Delsarte–Yudin bounds for 80 axes on ℝP⁷ with the frame potential (1 − r²)⁶

N = 80 undirected axes in ℝ⁸ act as classical particles. Two at an angle θ have the distance r = sin θ. The energy E sums (1 − r²)⁶ over all 3160 pairs, and E₀ is its minimum.

Bounds are rounded outwards (lower ones down, upper ones up). Gaps come from the printed bounds.

With t = cos²θ, a pair has f(t) = t⁶. The zonal polynomials of ℝP⁷ are P₁ = (8t − 1)/7, P₂ = (40t² − 20t + 1)/21, P₃ = (896t³ − 840t² + 180t − 5)/231, P₄ = (3840t⁴ − 5376t³ + 2240t² − 280t + 5)/429, … By the addition theorem, each structure factor S_k = 1 + (1/40) Σ_pairs P_k(t) is a sum of squares. For h = Σ c_k P_k,
E = 3200 c₀ − 40 h(1) + Σ_pairs (f − h) + 40 Σ_(k≥1) c_k S_k,
so E₀ ≥ 3200 c₀ − 40 h(1) if h ≤ f and c₁, c₂, … ≥ 0.

Where should h touch f? The uniform moments are ⟨t^j⟩ = 1/8, 3/80, 1/64, … If S₁ to S_m vanished, a particle's 79 partners would have Σ t^j = 80⟨t^j⟩ − 1 = 9, 2, 1/4, … up to j = m. Rule m, the Gauss or Radau quadrature for these sums, puts w partners at each root t of a polynomial. As f's derivatives are nonnegative, its Hermite interpolant there is an h ≤ f. Each has c_k ≥ 0, and proves E₀ ≥ 40 Σ w f. The last column is the rule's own 1 + Σ w P_(m+1)(t), which no real configuration can make negative. All entries are calculated from the unrounded t and w.
m | polynomial | t (w) | f(t) | lower bound | S_(m+1)
1 | 79t − 9 | 0.114 (79) | 2.186×10⁻⁶ | 0.006 | −1.9
2 | t(9t − 2) | 0 (38.5), 2/9 (40.5) | 0, 0.0001204 | 0.1950 | 0.75
At m = 3, 44t² − t − 1 has a root outside (0, 1). Rule 2 has S₄ = 1.8, S₅ = 0.32, S₆ = 1.3, S₇ = 0.95, S₈ = 0.96, and nothing negative up to k = 14, so by duality those degrees add nothing.

For an explicit h of degree 2, round the nodes to 0, 0.22, 0.22 (doubled where h is tangent). Calculated unrounded and shown to 7 decimals, f's divided differences are
order 0: 0, 0.0001134, 0.0001134
order 1: 0.0005154, 0.0030922
order 2: 0.0117128
h = 0.0005154t + 0.0117128t(t − 0.22)
= −0.0020615t + 0.0117128t²
= 0.0001815 + 0.0033206 P₁ + 0.0061492 P₂.
Here f − h = t(t − 0.22)² f⁽³⁾(ξ)/6 ≥ 0, h(1) = 0.0096513 and E₀ ≥ 0.194.

The best of 1000 numerical descents has, numerically, 15 kinds of site, with t from 0 to 0.288. Its verified energy gives 0.1950 ≤ E₀ ≤ 0.2724. Relative to the upper bound, the gap is 98% at degree 1 and 28% at 2.

Of the remaining gap of 0.0774, Σ (f − h) supplies 75.6% (all shares are uncertified, and from unrounded values). Here the trial's pairs are assigned to the relaxed optimum's nearest shell in t:
r | partners, relaxed | partners, trial | share of gap
0.882 | 40.5 | 37.18 | 42.7%
1.000 | 38.5 | 41.83 | 32.9%
The S_k supply 24.4%. Forbidding P_k at degree 2 adds the last column to the relative gap. A 0 means zero within the solvers' tolerance.
k | c_k | relaxed S_k | trial S_k | share of gap | loss
1 | 0.00344 | 0 | 0.049 | 8.8% | 72%
2 | 0.00640 | 0 | 0.047 | 15.6% | 69%

No slack term can exceed the gap, so a ground state has every r ≥ 0.58 (by interval bounds on the last f − h; the trial's least is 0.844).